Weighted clusters for a compass-type model on the J₁–J₂ kagome lattice, K = (1, 1)

Spins 1/2 with Pauli matrices σ = (X, Y, Z) sit on the infinite J₁–J₂ kagome lattice. Its 2D cell has three sites (A1 to A3), and A2(−1,1) is A2 shifted by (−1,1) cells. Each cell's twelve bonds form two symmetry classes:
class 1, K₁ = 1: x-bonds A1–A2, A1–A2(−1,1), A1–A3, A1–A3(0,1), A2–A3, A2–A3(1,0) (first neighbours, making a connected net)
class 2, K₂ = 1: y-bonds A1–A2(0,1), A1–A3(1,0), A2–A3(1,−1); z-bonds A1–A2(−1,0), A1–A3(−1,1), A2–A3(0,1) (second neighbours, making separate nets)
H = Σ K σᵞᵢσᵞⱼ counts each bond once. Here γ is the bond's own axis. Bound the ground-state energy per site, e.

Bounds are rounded outwards (lower ones down, upper ones up). Gaps and percentages come from the printed numbers.

Let k₁, k₂ be the means of ⟨σᵞσᵞ⟩ over each class. Then e = 2k₁ + 2k₂. A symmetry that permutes the bonds' axes permutes X, Y and Z with them, by a rotation that includes time reversal if the permutation is odd. A site's half of its bonds splits by axis into anticommuting sums, with norms (2, 1, 1) at A1. Their squares add, so e ≥ −√(2² + 1² + 1²) ≥ −2.4495.

Any state bounds e from above. These repeat a unit along the given cell vectors, perhaps with commuting or disjoint gates on top, so that interval arithmetic can evaluate them on the infinite lattice.
optimized unit | repeated by | e ≤
six unentangled spins | (1,0) (1,−2) | −0.8333
six spins with 24 commuting gates exp(−iθSᶻSᶻ), one a bond, in local axes | (1,0) (1,−2) | −0.9959
one 12-site cluster | (2,0) (0,2) | −0.9629
one 15-site cluster joined by three 4-site gates | (2,−3) (1,1) | −1.0052

For Anderson's cluster bound, spread one cell's total couplings, 6 for k₁ and 6 for k₂, over the matching terms in a cluster, to make an operator W. Averaged over its symmetry copies, ⟨W⟩ = 3e in the ground state, so e ≥ λ/3 for its lowest eigenvalue λ. The weights can be tuned, and other terms added with weights that cancel over equivalent places, since neither changes that average. These are six of 50 clusters tried with tuned weights, each the best trade-off of bound and simplicity in its size range, except II, picked as a weaker contrast:
I, a class-1 triangle with two of its twelve neighbours: A1, A2, A3, A1(0,−1), A3(0,1)
II, a class-2 triangle with three of its 15 neighbours: A1, A2(0,1), A3(1,0), A2, A1(1,0), A3(0,1)
III, A1 with four of its eight neighbours and two further sites: A1, A2, A3, A3(0,1), A2(−1,1), A1(1,0), A1(−1,0)
IV, a triangle with five of its 13 neighbours and one further site: A1, A2, A3(1,0), A2(0,1), A3, A1(1,−1), A2(0,−1), A1(1,0), A3(0,1)
V, a class-1 bond with nine of its eleven neighbours: A1, A2, A3, A3(1,0), A3(0,1), A1(1,0), A2(0,1), A1(0,−1), A2(−1,0), A3(1,−1), A3(−1,1)
VI, a triangle with nine of its 13 neighbours and one further site: A1, A2, A3(1,0), A2(0,1), A3, A1(1,−1), A2(0,−1), A1(1,0), A3(0,1), A1(0,−1), A3(1,−1), A2(1,0), A2(−1,1)

The table has certified lower bounds on e, with the number of free weights in brackets. The gap is from a row's best bound to the best trial state's energy, relative to that energy's magnitude, 1.0052.
cluster | sites | bonds by class | equal weights | tuned weights | added pair terms | added four-site terms | gap | seconds
I | 5 | 5+2 | −2.2697 | −1.7856 (2) | −1.7856 (7) | none free | 78% | <0.1
II | 6 | 6+6 | −2.2010 | none free | none free | none free | 119% | <0.1
III | 7 | 6+6 | −1.3334 | −1.3334 (2) | −1.3334 (7) | none free | 33% | 0.2
IV | 9 | 10+9 | −1.5819 | −1.2844 (9) | −1.2812 (46) | not run | 27% | 2
V | 11 | 11+12 | −1.6525 | −1.2340 (11) | −1.2249 (64) | not run | 22% | 14
VI | 13 | 18+14 | −1.5168 | −1.2171 (16) | not run | not run | 21% | 25
On VI, tuned weights close 59% of the gap from −1.5168. The 5 sites of I beat the 6 of II by 0.4154.

Number the sites of VI from 1 to 13. Each row's terms share its weight evenly.
for | terms | equal weight | mean in a ground state of that W | tuned weight
k₁ | 1–2, 2–3 | 2/3 | −0.441 | 1.421
k₁ | 1–5, 3–6 | 2/3 | −0.023 | 1.334
k₁ | 1–9, 3–8 | 2/3 | −0.428 | 0.598
k₁ | 1–13, 3–12 | 2/3 | 0.082 | 0.509
k₁ | 2–5, 2–6 | 2/3 | −0.415 | 1.486
k₁ | 4–8, 4–9 | 2/3 | −0.900 | 0.04
k₁ | 5–10, 6–11 | 2/3 | −0.628 | 0.06
k₁ | 7–10, 7–11 | 2/3 | −0.854 | 0.019
k₁ | 8–12, 9–13 | 2/3 | −0.578 | 0.533
k₂ | 1–3 | 3/7 | −0.733 | 0.528
k₂ | 1–4, 3–4 | 6/7 | −0.070 | 0.937
k₂ | 2–8, 2–9 | 6/7 | −0.242 | 1.467
k₂ | 2–10, 2–11 | 6/7 | −0.176 | 0.875
k₂ | 5–6 | 3/7 | −0.181 | 0.463
k₂ | 5–7, 6–7 | 6/7 | −0.237 | 0.767
k₂ | 5–13, 6–12 | 6/7 | −0.617 | 0.187
k₂ | 8–9 | 3/7 | −0.168 | 0.538
k₂ | 10–11 | 3/7 | −0.342 | 0.238
Equal weights let k₁ be −0.900 on 4–8 but 0.082 on the equivalent 1–13. Tuning gives these two terms the weights 0.020 and 0.25, and both means become −0.309 in a mixture of the tuned W's lowest states. With these rounded weights, interval Cholesky factorization proves W ≥ −3.6514, so e ≥ −1.2172. The table's −1.2171 comes from a separate certificate, with the weights tuned to seven decimals.

The best lower bound is the table's entry for VI with tuned weights, whose certificate isn't printed. So −1.2171 ≤ e ≤ −1.0052, which is 0.1719 to 0.3838 below the unentangled state's −0.8333. Diagonalizing 12 sites with periods (2,0) (0,2) gives an uncertified −1.0765.
uncertified mean | optimum of cluster VI | best trial state | difference × coefficient in e
k₁ | −0.3094 | −0.2919 | 0.0350
k₂ | −0.2991 | −0.2107 | 0.1768
The last column adds up to 0.2118, which differs from cluster VI's gap of 0.2119 owing to rounding.

Retuning cluster V, without added terms, at other values of K₂ gives these bounds, beside its uncertified means:
K₂ | e ≥ | k₁ | k₂
0.25 | −0.8021 | −0.33 | −0.28
0.5 | −0.9424 | −0.33 | −0.28
0.75 | −1.0867 | −0.32 | −0.29
1.25 | −1.3840 | −0.31 | −0.30
1.5 | −1.5361 | −0.31 | −0.31
2 | −1.8453 | −0.30 | −0.31
Used as a trial state at another K₂, the original ground state has energy e + (2k₂)(K₂ − 1), which can't be below that row's bound. Since e ≤ −1.0052, K₂ = 2 gives k₂ ≥ (−1.8453 + 1.0052)/2 ≥ −0.421 and K₂ = 0.25 gives k₂ ≤ (−0.8021 + 1.0052)/(−1.5) ≤ −0.135.